Ground-state bootstrap of three coupled Kerr oscillators with one-photon driving

Bosonic modes a, b and c have, with no cut-off on the number of quanta,
  H = a†²a² + a†a − 3(a† + a) + b†²b² + b†b − 3(b† + b) + c†²c² + c†c − 3(c† + c) + 2(a†b + b†a) + 2(b†c + c†b) + 2(a†c + c†a).
Bound its lowest eigenvalue E₀ on both sides.

Bounds, including derived ones, are rounded outwards (lower ones down, upper ones up). Widths and growth factors come from the printed numbers.

Means are taken in a ground state, averaged over (b, c) → (c, b), (a, b) → (b, a) and complex conjugation, so they are real. The equations of motion are
  [a, H] = 2a†a² + a + 2b + 2c − 3
  [b, H] = 2b†b² + 2a + b + 2c − 3
  [c, H] = 2c†c² + 2a + 2b + c − 3
Stationarity, ⟨[O, H]⟩ = 0, gives
  O = a: 2⟨a†a²⟩ + ⟨a⟩ + 2⟨b⟩ + 2⟨c⟩ − 3 = 0
  O = a²: 4⟨a†a³⟩ + 4⟨a²⟩ + 4⟨ab⟩ + 4⟨ac⟩ − 6⟨a⟩ = 0
  O = ab: 2⟨a†a²b⟩ + 2⟨b†ab²⟩ + 2⟨a²⟩ + 2⟨ab⟩ + 2⟨ac⟩ + 2⟨b²⟩ + 2⟨bc⟩ − 3⟨a⟩ − 3⟨b⟩ = 0
  O = b: 2⟨b†b²⟩ + 2⟨a⟩ + ⟨b⟩ + 2⟨c⟩ − 3 = 0
  O = c: 2⟨c†c²⟩ + 2⟨a⟩ + 2⟨b⟩ + ⟨c⟩ − 3 = 0
No operator lowers the ground energy, so ⟨O†[H, O]⟩ ≥ 0:
  O = a: −2⟨a†²a²⟩ − ⟨a†a⟩ − 2⟨b†a⟩ − 2⟨c†a⟩ + 3⟨a⟩ ≥ 0
  O = a†: 2⟨a†²a²⟩ + 5⟨a†a⟩ + 2⟨b†a⟩ + 2⟨c†a⟩ − 3⟨a⟩ + 1 ≥ 0
  O = a†a: −2⟨b†a⟩ − 2⟨c†a⟩ + 3⟨a⟩ ≥ 0
  O = a†b: 2⟨a†²b†a²b⟩ − 2⟨a†b†²ab²⟩ − 2⟨a†b†a²⟩ + 4⟨a†b†ab⟩ − 2⟨a†c†ab⟩ + 2⟨b†²ab⟩ + 2⟨b†c†ab⟩ − 2⟨b†²b²⟩ + 3⟨a†ab⟩ − 3⟨b†ab⟩ − 2⟨b†a⟩ − 2⟨c†b⟩ + 3⟨b⟩ ≥ 0

By themselves, squares O†O with O above degree 2 add nothing, since their leading terms can't cancel. They count in the rows that impose both ⟨O†O⟩ ≥ 0 and ⟨O†[H, O]⟩ ≥ 0. The table has the least and greatest ⟨H⟩ that the constraints allow, for all O up to a degree, from exactly checked semidefinite duals. The width between them is relative to 0.862, the best upper bound's gain over the best coherent state, whose energy is about −5.25.

constraints | free moments | lower | upper | width | seconds
squares only | 28 | −6.365 | none | — | 0.08
both, degree 2 | 44 | −6.336 | −5.124 | 1.4 | 0.2
both, degree 3 | 155 | −6.1147 | −5.702 | 0.48 | 10

A trial state with 18 oscillator states a mode gives E₀ ≤ −6.1117. With constraints left out at degree 3, each bound's distance from the opposite end of the best interval, [−6.1147, −6.1117], grows by the factor in brackets:

restriction | lower | upper
O above degree 2 only annihilates | −6.290 (×59) | −5.382 (×1.8)
O above degree 2 has at most one creation operator | −6.136 (×8.1) | −5.516 (×1.5)
no O above degree 2 mixes modes | −6.265 (×51) | −5.437 (×1.6)
⟨O†[H, O]⟩ ≥ 0 only to degree 2, stationarity kept | −6.1180 (×2.1) | −5.532 (×1.4)
⟨O†O⟩ only to degree 2 | −6.281 (×56) | −5.504 (×1.5)

With ⟨H⟩ at most the trial state's energy, the constraints bound other means, beside uncertified values.

mean of | certified at degree 3 | an optimum with squares only
a†a | [0.936, 0.955] | 0.95
a†²a² | [0.304, 0.322] | 0.29
a† + a | [0.9405, 0.9495] | 0.89
a†² + a² | [0.103, 0.140] | 0.11
a†b + b†a | [−0.245, −0.216] | −0.35
a†b† + ab | [0.589, 0.624] | 0.50
a†b†ab | [0.868, 0.901] | 0.89

The best coherent state, rounded to a = 0.4 − 0.6i, b = 0.4 + 0.6i and c = 0.7, gives E₀ ≤ −5.249. The ratio ⟨a†²a²⟩/⟨a†a⟩² is in [0.333, 0.368], so the number distribution is narrower than Poisson's.